Barta bounds for the 4dδ level of NaHe¹²⁺ at R = 0.8

An electron in ℝ³ has H = −½Δ − 11/r_A − 2/r_B in atomic units, with A and B fixed 0.8 apart. With ξ = (r_A+r_B)/0.8 and η = (r_B−r_A)/0.8, 4dδ is ρ²e^(2iφ)f(ξ)g(η), in cylindrical ρ and φ, where f has one node and g has no node. We enclose its energy E without any integral.

Bounds are rounded outwards (lower ones down, upper ones up). Gaps come from the printed bounds.

For E = −(25/8)p², 2r_Ar_B(H−E) acts on fg as the sum of
X = −(ξ²−1)∂² − 6ξ∂ + p²(ξ²−1) − 10.4ξ and Y = −(1−η²)∂² + 6η∂ + p²(1−η²) − 7.2η.
X's second eigenvalue α and Y's lowest β grow with p and cancel at 4dδ, so α + β ≥ 0 at some p proves E ≥ −(25/8)p². Barta's inequality, applied between the nodes, keeps them within the ranges of Xf/f and Yg/g for trial functions with the right numbers of nodes. These ratios have poles unless Xf and Yg vanish at the nodes.

From below, take p = 1.265, t = (ξ−1)/(ξ+1) in [0,1), and f = (ξ+1)^(1.12) e^(−1.265ξ)h(t). Then Xf/f has the term (2.53×4.12 − 10.4)ξ ≥ 0.0236, and the rest is −6.1936 − 3.4944t − [t(1−t)²h″ + (3 − 4.82t − 3.24t²)h′]/h. Put h = (t−0.473)exp(∫v dt) with v ≈ 0.0180, which makes Xf vanish at 0.473. That makes the rest
0.0947 − 0.1126t + 0.0230t² − 0.0003t³,
which runs from 0.0947 at t = 0 to 0.0048 at 1. Adding the ξ term's 0.0236, α ≥ 0.028.
Put g = exp(∫v dη) with v = 1.2. Then Yg/g = 1.6002 − 7.2η − 1.6002η² − (1−η²)(1.44) + 6η(1.2)
= 0.1602 − 0.1602η²,
whose turning and end values are 0.0000 at η = −1, 0.1602 at 0 and 0.0000 at 1. So β ≥ 0.000, α + β ≥ 0.028, and E ≥ −(25/8)(1.265)² ≥ −5.001. Here and below, coefficients are shown rounded, but each step and value uses the exact ones.

From above, take p = 1.253, and f = (ξ+1)^(1.15) e^(−1.253ξ)h(t). Then Xf/f has the term (2.506×4.15 − 10.4)ξ ≤ −0.0001, and the rest is −6.3319 − 3.6225t − [t(1−t)²h″ + (3 − 4.712t − 3.3t²)h′]/h. Put h = (t−0.478)exp(∫v dt) with v ≈ 0.0243, which makes Xf vanish at 0.478. That makes the rest
−0.1287 − 0.1345t + 0.0328t² − 0.0006t³,
which runs from −0.1287 at t = 0 to −0.2310 at 1. Adding the ξ term's −0.0001, α ≤ −0.128.
Put g = exp(∫v dη) with v = 1.21. Then Yg/g = 1.5700 − 7.2η − 1.5700η² − (1−η²)(1.4641) + 6η(1.21)
= 0.1059 + 0.06η − 0.1059η²,
whose turning and end values are −0.0600 at η = −1, 0.1144 at 0.28 and 0.0600 at 1. So β ≤ 0.115, α + β ≤ −0.013, and E ≤ −(25/8)(1.253)² ≤ −4.906.

At p = 1.265, α's floor 0.028 becomes −1.64 with the node 0.473 at 0.463 and −0.94 with the node 0.473 at 0.483. At p = 1.265, β's floor 0.000 becomes −7.20 without the coefficient 1.2. Without (ξ+1)^(1.12), Xf/f would fall like −2.81ξ and give no bound.

Tuning p, the nodes and the polynomials in the two exponents, of the listed degrees in t and η, gives these bounds on E. It starts from a fit to the finite-difference results below. The slack is how far the floors lie under α and β at the true p.
degrees | lower | upper | gap/(−E) | slack under α, β | time
1, 0 | −8.01 | −3.20 | 98% | 0.002, 7 | 60 ms
1, 1 | −4.963 | −4.921 | 0.85% | 0.002, 0.1 | 40 ms
2, 2 | −4.9296 | −4.9272 | 0.049% | 5×10⁻⁵, 0.006 | 50 ms
2, 3 | −4.92821 | −4.92788 | 0.0067% | 5×10⁻⁵, 0.0008 | 50 ms
3, 4 | −4.927962 | −4.927938 | 0.00049% | <10⁻⁶, 5×10⁻⁵ | 60 ms
4, 6 | −4.92794765 | −4.92794747 | 3.7×10⁻⁶% | <10⁻⁶, <10⁻⁶ | 90 ms

Finite differences, uncertified, give E ≈ −4.92795 and α = −β ≈ −0.1080, with f vanishing at t ≈ 0.477.